Quantum free energy of a fourfold warped Mexican hat at T = 1

With ħ and Boltzmann's constant 1, H = (p_x² + p_y²)/2 + V on the whole plane, and V = −(1/2)x² − (1/2)y² + (1/4)(x² + y²)² + (1/4)x²y². Bound F = −T ln Z, where Z = tr e^(−H/T).

Bounds are rounded outwards (lower ones down, upper ones up), and the gaps between them come from the printed numbers, unless stated otherwise.

Expanded, V = (1/4)x⁴ + (3/4)x²y² + (1/4)y⁴ − (1/2)x² − (1/2)y².

Take a Gaussian state centred at 0 with covariances [2/3, 0; 0, 2/3] in position and [8/7, 0; 0, 8/7] in momentum. By Wick, ⟨x⁴⟩ = 4/3, ⟨x²y²⟩ = 4/9, ⟨y⁴⟩ = 4/3, ⟨x²⟩ = 2/3 and ⟨y²⟩ = 2/3, so ⟨H⟩ = 8/7 + 1/3 + 1/3 + 1/3 − 1/3 − 1/3 = 31/21. The covariances' product has eigenvalues (n + ½)² = 16/21, 16/21, and those Bose occupations give the entropy S = Σ[(n + 1)ln(n + 1) − n ln n] ≈ 1.6058. Any state has ⟨H⟩ − TS ≥ F (Gibbs–Bogoliubov), so F ≤ −0.1296.

Oscillator states |n,m⟩ of frequencies 4/3 and 4/3 have ⟨H⟩ = (27/128)n² + (27/64)nm + (27/128)m² + (137/192)n + (137/192)m + 467/768, whose lowest values are 0.608, 1.533, 1.533, 2.879, 2.879, 2.879. By Peierls's inequality their Boltzmann factors sum to at most Z, so all those with n, m ≤ 17 together give F ≤ −0.1732.

From below, V = (1/2)x² + (1/2)y² − 1 + P with P = (1/4)(x² + y² − 2)² + (1/4)(xy)² ≥ 0. Dropping P lowers every level, and leaves a harmonic well with floor −1 and ω² = 1, 1. The floor plus Σ T ln(2 sinh(ω/2T)), about −1.0000 + 0.0413 + 0.0413, gives F ≥ −0.9174.

Golden–Thompson, tr e^(A+B) ≤ tr e^A e^B, puts F above its classical value: Z ≤ (T/2π) ∫e^(−V/T). The first factor is 0.159155, and interval arithmetic puts the integral at most 9.8589, so F ≥ −0.4505.

Jensen's inequality for paths about their centroid (Feynman–Hibbs) smears V with variance 1/(12T) = 1/12 into (1/4)x⁴ + (3/4)x²y² + (1/4)y⁴ − (5/16)x² − (5/16)y² − 13/192. The same formula then bounds Z from below, with an integral of at least 8.1395, so F ≤ −0.2588.

Another split, picked for its gap in a larger basis, is V = 3x² + 3y² − 49/4 + P with P = (1/4)(x² + y² − 7)² + (1/4)(xy)². Now keep P, and let Π project on the harmonic well's states of few quanta. The levels of ΠHΠ bound F from above. Replacing P by the smaller PΠ(ΠPΠ)⁻¹ΠP (Bazley–Fox) bounds it from below, and changes only finitely many harmonic levels, so the rest sum exactly. Gaps are relative to the estimated mean energy above V's minimum, Δ ≈ 1.65.
quanta | states | F ≥ | F ≤ | gap/Δ | time
1 | 3 | −6.171 | 0.646 | 413% | <0.01 s
2 | 6 | −4.116 | 0.219 | 263% | <0.01 s
4 | 15 | −0.843 | −0.169 | 41% | <0.01 s
6 | 28 | −0.282 | −0.258 | 1.5% | <0.01 s
8 | 45 | −0.26742 | −0.26662 | 0.048% | 0.01 s
12 | 91 | −0.2671372 | −0.2671287 | 0.00052% | 0.04 s
16 | 153 | −0.2671354 | −0.2671352 | 1.2×10⁻⁵% | 0.08 s
With 28 states the first levels lie in [0.5190, 0.5192], [1.473, 1.482], [1.473, 1.482], [2.597, 2.602], [2.777, 2.780], [3.031, 3.039]. With the first split, 45 states would leave an unrounded gap of 1.1% of Δ. That split's harmonic bound beats the first row's lower bound.

These are the bounds on F over a range of temperatures, with each simple method's parameters chosen anew.
T | harmonic: F ≥ | classical: F ≥ | 153 states | Gaussian: F ≤ | Peierls: F ≤ | Hibbs: F ≤
2 | −3.462 | −2.571 | [−2.437, −2.436] | −2.190 | −2.274 | −2.434
1 | −0.918 | −0.451 | [−0.268, −0.267] | −0.129 | −0.173 | −0.258
1/2 | −0.096 | 0.131 | [0.376, 0.377] | 0.448 | 0.438 | 0.405
1/4 | 0.114 | 0.189 | [0.508, 0.509] | 0.555 | 0.553 | 0.597